Cluster expansion of a lattice gas on the honeycomb lattice: how to share the energy among clusters

The infinite honeycomb lattice consists of the integer points (x, y) with x − y not divisible by 3, with metric R² = x² + xy + y². Each site has an occupation n = 0 or 1, and H = Σ V nᵢnⱼ + Σ W nᵢnⱼnₖ + Σ Y nᵢnⱼnₖnₗ − Σ μ nᵢ, counting each pair once, with couplings labelled by symmetry class. W acts on every image of the triangle (1,0), (2,0), (0,1) (3 per site). Y acts on every image of the centred triangle (1,−1), (1,0), (2,0), (0,1) (1 per site).

class | R² | example | pairs per site
1 | 1 | (1,0) to (0,1) | 3/2
2 | 3 | (2,0) to (0,1) | 3
3 | 4 | (−1,0) to (1,0) | 3/2

Bound the ground-state energy per site, E₀, for (V₁, V₂, V₃, W, Y, μ) = (3, 1, 1, −1, 1, 10), (12, 2, 1, −1, −1, 8) and (4, 3, 4, −1, 2, 9).

With spatial averages θ = ⟨n⟩, P = ⟨nᵢnⱼ⟩, T = ⟨nᵢnⱼnₖ⟩ and U = ⟨nᵢnⱼnₖnₗ⟩, the energy per site is E = (3/2)V₁P₁ + 3V₂P₂ + (3/2)V₃P₃ + 3WT + YU − μθ. If a cluster's energy ε averages to E over its symmetry images, then E₀ ≥ min ε. Equal shares divide each coefficient by the number of such terms in the cluster. Optimized shares, from a linear program, move weight between terms that are congruent under the lattice's symmetries. Consistent marginals also allow differences of congruent products that are not in H, which average to zero too. Every bound is checked exactly on all states. The clusters need not be nested, and a site's letter also stands for its value.

sites | cluster | terms in θ, P₁, P₂, P₃, T, U | states up to symmetry
6 | a (1,−1), b (1,0), c (2,0), d (−1,1), e (0,1), f (0,2) | 6, 5, 6, 2, 6, 2 | 24
8 | a (1,0), b (2,0), c (−1,1), d (0,1), e (2,1), f (3,1), g (0,2), k (1,2) | 8, 8, 10, 3, 10, 2 | 88
10 | a (0,−1), b (1,−1), c (−1,0), d (1,0), e (2,0), f (−1,1), g (0,1), k (2,1), l (0,2), m (1,2) | 10, 11, 14, 6, 14, 2 | 288
12 | a (0,−2), b (2,−2), c (0,−1), d (1,−1), e (−2,0), f (−1,0), g (1,0), k (2,0), l (−1,1), m (0,1), o (−2,2), p (0,2) | 12, 12, 18, 9, 18, 6 | 430

The 6-site cluster can be checked by hand. The table below lists its states up to symmetry, with their sums of the terms in θ, P₁, P₂, P₃, T, U, and their energies.
For (3, 1, 1, −1, 1, 10), equal shares for (θ, P₁, P₂, P₃, T, U) are (−5/3, 9/10, 1/2, 3/4, −1/2, 1/2), which gives ε₁ ≥ −25/6. Adding (1/12)(a + c + d + f) − (1/6)(b + e) − (3/10)(abc + def) + (3/20)(abe + bce + bde + bef), which averages to 0, gives ε₁′ ≥ −23/6.
For (12, 2, 1, −1, −1, 8), equal shares are (−4/3, 18/5, 1, 3/4, −1/2, −1/2), which gives ε₂ ≥ −8/3. Adding (1/3)(a + c + d + f) − (2/3)(b + e), which averages to 0, gives ε₂′ ≥ −2.
For (4, 3, 4, −1, 2, 9), equal shares are (−3/2, 6/5, 3/2, 3, −1/2, 1), which gives ε₃ ≥ −3. Adding (1/3)(a + c + d + f) − (2/3)(b + e) − (1/5)(ab + bc + de + ef) + (4/5)be, which averages to 0, gives ε₃′ ≥ −7/3.

abcdef | sums of its terms | 60ε₁ | 60ε₁′ | 60ε₂ | 20ε₂′ | 10ε₃ | 6ε₃′
000000 | 0, 0, 0, 0, 0, 0 | 0 | 0 | 0 | 0 | 0 | 0
000001 | 1, 0, 0, 0, 0, 0 | −100 | −95 | −80 | −20 | −15 | −7
000010 | 1, 0, 0, 0, 0, 0 | −100 | −110 | −80 | −40 | −15 | −13
000011 | 2, 1, 0, 0, 0, 0 | −146 | −151 | 56 | 12 | −18 | −14
000101 | 2, 0, 1, 0, 0, 0 | −170 | −160 | −100 | −20 | −15 | −5
000111 | 3, 2, 1, 0, 1, 0 | −192 | −210 | 222 | 74 | −11 | −9
001001 | 2, 0, 0, 1, 0, 0 | −155 | −145 | −115 | −25 | 0 | 4
001010 | 2, 0, 1, 0, 0, 0 | −170 | −175 | −100 | −40 | −15 | −11
001011 | 3, 1, 1, 1, 0, 0 | −171 | −171 | 81 | 27 | 12 | 6
001100 | 2, 0, 0, 0, 0, 0 | −200 | −190 | −160 | −40 | −30 | −14
001101 | 3, 0, 1, 1, 0, 0 | −225 | −210 | −135 | −25 | 0 | 6
001110 | 3, 1, 1, 0, 0, 0 | −216 | −216 | 36 | 12 | −18 | −12
001111 | 4, 2, 2, 1, 1, 0 | −217 | −230 | 247 | 89 | 19 | 11
010010 | 2, 1, 0, 0, 0, 0 | −146 | −166 | 56 | −8 | −18 | −14
010011 | 3, 2, 1, 0, 1, 0 | −192 | −198 | 222 | 54 | −11 | −9
010101 | 3, 0, 3, 0, 0, 0 | −210 | −210 | −60 | −20 | 0 | 0
010111 | 4, 3, 3, 0, 3, 1 | −208 | −218 | 388 | 116 | 16 | 8
011011 | 4, 3, 2, 1, 2, 0 | −193 | −185 | 433 | 131 | 26 | 14
011101 | 4, 1, 3, 1, 0, 0 | −211 | −206 | 121 | 47 | 27 | 17
011110 | 4, 3, 2, 0, 2, 0 | −238 | −230 | 388 | 116 | −4 | −4
011111 | 5, 4, 4, 1, 4, 1 | −209 | −205 | 599 | 193 | 53 | 31
101101 | 4, 0, 2, 2, 0, 0 | −250 | −230 | −110 | −10 | 30 | 26
101111 | 5, 2, 4, 2, 1, 0 | −212 | −220 | 332 | 124 | 64 | 40
111111 | 6, 5, 6, 2, 6, 2 | −180 | −180 | 810 | 270 | 110 | 66

For (3, 1, 1, −1, 1, 10), take vacancies only where x + y ≡ 0 mod 3 (6-site √3×√3 cell). Its moments (θ, P₁, P₂, P₃, T, U) are (2/3, 4/9, 1/3, 4/9, 2/9, 0), so E₀ ≤ −11/3. The table gives a lowest state of each cluster under equal shares, and its lower bounds. Gaps, in brackets, are relative to the ordering energy (a uniformly random configuration’s energy minus this one’s), −49/16 + 11/3 = 29/48. An entry “same” repeats the bound to its left.

sites | lowest state | equal | optimized | marginals
6 | 101101 | −25/6 (83%) | −23/6 (28%) | same
8 | 00101111 | −341/80 (99%) | −67/18 (9.2%) | −11/3
10 | 1110110111 | −711/154 (157%) | −89/24 (6.9%) | −11/3
12 | 110010011111 | −101/24 (90%) | −265/72 (2.3%) | −11/3

So E₀ = −11/3. On 6 sites equal shares pick 101101, which, averaged over the cluster's symmetries, gives ⟨b⟩ = 0 but ⟨a⟩ = 1, although these are congruent. On 8 sites optimized shares still allow 00111111 (2/9), 01011101 (1/9), 01101011 (1/3), 01101111 (1/9) and 01110011 (2/9), which give ⟨aef⟩ = 1/4 but ⟨abc⟩ = 11/36.

For (12, 2, 1, −1, −1, 8), take particles only where x − y ≡ 1, 5 mod 9 (6-site cell). Its moments are (1/3, 0, 1/9, 1/9, 0, 0), so E₀ ≤ −11/6. Gaps, in brackets, are relative to the ordering energy, 31/16 + 11/6 = 181/48. Consistent marginals gain nothing over optimized shares on these clusters.

sites | lowest state | equal | optimized
6 | 001100 | −8/3 (22%) | −2 (4.4%)
8 | 00100101 | −12/5 (15%) | −11/6
10 | 0110000110 | −82/35 (14%) | −11/6
12 | 110010010011 | −3 (31%) | −11/6

So E₀ = −11/6.

For (4, 3, 4, −1, 2, 9), take particles only at (−1,0), (0,1), (0,2), (1,3), with periods (3,−3), (3,3) (12-site cell). Its moments are (1/3, 1/9, 1/18, 0, 0, 0), so E₀ ≤ −11/6. Gaps, in brackets, are relative to the ordering energy, 1/2 + 11/6 = 7/3. Consistent marginals gain nothing over optimized shares on these clusters.

sites | lowest state | equal | optimized
6 | 001100 | −3 (50%) | −7/3 (21%)
8 | 00010110 | −21/8 (34%) | −11/6
10 | 0010010101 | −138/55 (29%) | −11/6
12 | 010010000101 | −5/2 (29%) | −11/6

So E₀ = −11/6.

The linear programs for the two largest clusters took 0.1 s on 10 sites and 0.2 s on 12 sites.